Anticommuting sets for a compass model in a field on an infinite stub chain

Each site has a spin ½ with Pauli matrices X, Y, Z, and a string is a product of these. H is the sum of h over all shifts of the site numbers by multiples of 3. Enclose the ground-state energy per cell, e₀, for
  (a) h = −3Z₁Z₂ − 2Y₁Y₃ − 2X₃X₄ − 2X₁ − X₂ − X₃ − Z₁ − 2Z₂ − 2Z₃
  (b) h = X₁X₂ + Z₁Z₃ + 4Y₃Y₄ − 2X₁ − X₂ − 2X₃
  (c) h = −2Z₁Z₂ − 2X₁X₃ − 2Y₃Y₄ − X₁ − X₂ − X₃

Bounds are rounded outwards (lower ones down, upper ones up). Percentages come from the rounded numbers as printed.

(a) Giving each term its own lowest eigenvalue, e₀ ≥ −16. After averaging the state over shifts, a string and its shifts have the same mean. These terms anticommute:
  Z₁Z₂ with Y₁Y₃, X₁, X₂
  Y₁Y₃ with X₃X₄, X₁, X₃, Z₁, Z₃
  X₃X₄ with Z₃, Z₄Z₅, Y₄Y₆, Z₄
  X₁ with Z₁
  X₂ with Z₂
  X₃ with Z₃
A sum Σ aP of mutually anticommuting strings squares to Σ a², so it is at least −√(Σ a²). Splitting the terms into such groups,
  −2X₁ − Z₁ ≥ −√(4 + 1) = −√5
  −X₂ − 2Z₂ ≥ −√(1 + 4) = −√5
  −X₃ − 2Z₃ ≥ −√(1 + 4) = −√5
  −2X₃X₄ − 3Z₄Z₅ − 2Y₄Y₆ ≥ −√(4 + 9 + 4) = −√17
and e₀ ≥ −3√5 − √17 ≥ −10.8314.

Putting a = ⟨P⟩ gives Σ⟨P⟩² ≤ 1 on any such set. These inequalities can be added with weights, even where the sets overlap. The weighted sets
  5 × {X₂, Z₂}
  4 × {Z₁Z₂, Y₁Y₃, X₁}
  3 × {Y₁Y₃, X₁, Z₁}
  4 × {Y₁Y₃, X₃, Z₃}
  2 × {Y₁Y₃, X₃X₄, Z₃}
  5 × {X₃X₄, Z₄Z₅, Y₄Y₆}
add up to 9⟨Z₁Z₂⟩² + 18⟨Y₁Y₃⟩² + 7⟨X₃X₄⟩² + 7⟨X₁⟩² + 5⟨X₂⟩² + 4⟨X₃⟩² + 3⟨Z₁⟩² + 5⟨Z₂⟩² + 6⟨Z₃⟩² ≤ 23. By Cauchy–Schwarz, with each squared coupling divided by its coefficient in that sum,
  ⟨h⟩² ≤ 23·(9/9 + 4/18 + 4/7 + 4/7 + 1/5 + 1/4 + 1/3 + 4/5 + 4/6) = 26749/252,
so e₀ ≥ −10.3028.

For an upper bound, take these blocks side by side (unnormalized, with Z = 1 on ↑), repeated every three sites:
  2|↑↑⟩ + |↑↓⟩ + |↓↑⟩ on sites 1 and 3, with ⟨X₁⟩ = ⟨Z₁⟩ = ⟨X₃⟩ = ⟨Z₃⟩ = 2/3, ⟨Y₁Y₃⟩ = 1/3
  7|↑⟩ + |↓⟩ on site 2, with ⟨X₂⟩ = 7/25, ⟨Z₂⟩ = 24/25
A term's mean is the product of its parts' means in the blocks. This gives ⟨h⟩ = −3·(2/3)·(24/25) − 2·(1/3) − 2·(2/3)·(2/3) − 2·(2/3) − 7/25 − 2/3 − 2/3 − 2·(24/25) − 2·(2/3) = −2177/225 ≤ −9.6755.

Hence −10.3028 ≤ e₀ ≤ −9.6755, a gap of 6.5% of the trial energy's depth below the spectrum's mean (at 0). A ring of 12 sites gives −9.848 (uncertified).

(b) Term by term, e₀ ≥ −11. These terms anticommute:
  X₁X₂ with Z₁Z₃
  Z₁Z₃ with Y₃Y₄, X₁, X₃
  Y₃Y₄ with X₃, X₄X₅, Z₄Z₆, X₄
Grouping the terms,
  −2X₃ + Z₁Z₃ + 4Y₃Y₄ ≥ −√(4 + 1 + 16) = −√21
  −2X₁ − X₂ + X₁X₂ ≥ −4 (term by term)
and e₀ ≥ −4 − √21 ≥ −8.5826.

The weighted sets
  3 × {X₂}
  8 × {Z₁Z₃, Y₃Y₄, X₃}
  4 × {Y₃Y₄, X₄X₅, Z₄Z₆}
  8 × {Y₃Y₄, Z₄Z₆, X₄}
add up to 4⟨X₁X₂⟩² + 20⟨Z₁Z₃⟩² + 20⟨Y₃Y₄⟩² + 8⟨X₁⟩² + 3⟨X₂⟩² + 8⟨X₃⟩² ≤ 23. By Cauchy–Schwarz,
  ⟨h⟩² ≤ 23·(1/4 + 1/20 + 16/20 + 4/8 + 1/3 + 4/8) = 1679/30,
so e₀ ≥ −7.4811.

For an upper bound, take the state, repeated every three sites:
  3|↑↑↑⟩ + 3|↑↑↓⟩ + |↑↓↑⟩ + |↑↓↓⟩ + |↓↑↑⟩ + |↓↑↓⟩ + 3|↓↓↑⟩ + 3|↓↓↓⟩ on sites 3, 4 and 5, with ⟨X₃⟩ = ⟨X₄⟩ = ⟨X₄X₅⟩ = 3/5, ⟨Z₃⟩ = ⟨Z₄⟩ = 0, ⟨X₅⟩ = 1, ⟨Y₃Y₄⟩ = −4/5
This gives ⟨h⟩ = 3/5 + 4·(−4/5) − 2·(3/5) − 1 − 2·(3/5) = −6.

Hence −7.4811 ≤ e₀ ≤ −6, a gap of 25% of the trial energy's depth below the spectrum's mean (at 0). A ring of 12 sites gives −6.068.

(c) Term by term, e₀ ≥ −9. These terms anticommute:
  Z₁Z₂ with X₁X₃, X₁, X₂
  X₁X₃ with Y₃Y₄
  Y₃Y₄ with X₃, Z₄Z₅, X₄X₆, X₄
Grouping the terms,
  −2Y₃Y₄ − 2Z₄Z₅ − 2X₄X₆ ≥ −√(4 + 4 + 4) = −2√3
  −X₁ − X₂ − X₃ ≥ −3 (term by term)
and e₀ ≥ −3 − 2√3 ≥ −6.4642.

The weighted sets
  1 × {Z₁Z₂, X₂}
  1 × {Y₃Y₄, X₃}
  1 × {Y₃Y₄, Z₄Z₅, X₄}
  2 × {Y₃Y₄, Z₄Z₅, X₄X₆}
add up to 4⟨Z₁Z₂⟩² + 2⟨X₁X₃⟩² + 4⟨Y₃Y₄⟩² + ⟨X₁⟩² + ⟨X₂⟩² + ⟨X₃⟩² ≤ 5. By Cauchy–Schwarz,
  ⟨h⟩² ≤ 5·(4/4 + 4/2 + 4/4 + 1 + 1 + 1) = 35,
so e₀ ≥ −√35 ≥ −5.9161.

For an upper bound, take the state, repeated every three sites:
  5|↑↑↑⟩ + 3|↑↑↓⟩ + 5|↑↓↑⟩ + 7|↑↓↓⟩ + 7|↓↑↑⟩ + 5|↓↑↓⟩ + 3|↓↓↑⟩ + 6|↓↓↓⟩ on sites 3, 4 and 5, with ⟨X₃⟩ = 214/227, ⟨X₄⟩ = 194/227, ⟨X₅⟩ = 206/227, ⟨Y₃Y₄⟩ = 74/227, ⟨Z₄Z₅⟩ = 91/227
This gives ⟨h⟩ = −2·(91/227) − 2·(194/227)·(214/227) − 2·(74/227) − 194/227 − 206/227 − 214/227 ≤ −5.7699.

Hence −5.9161 ≤ e₀ ≤ −5.7699, a gap of 2.5% of the trial energy's depth below the spectrum's mean (at 0). A ring of 12 sites gives −5.793.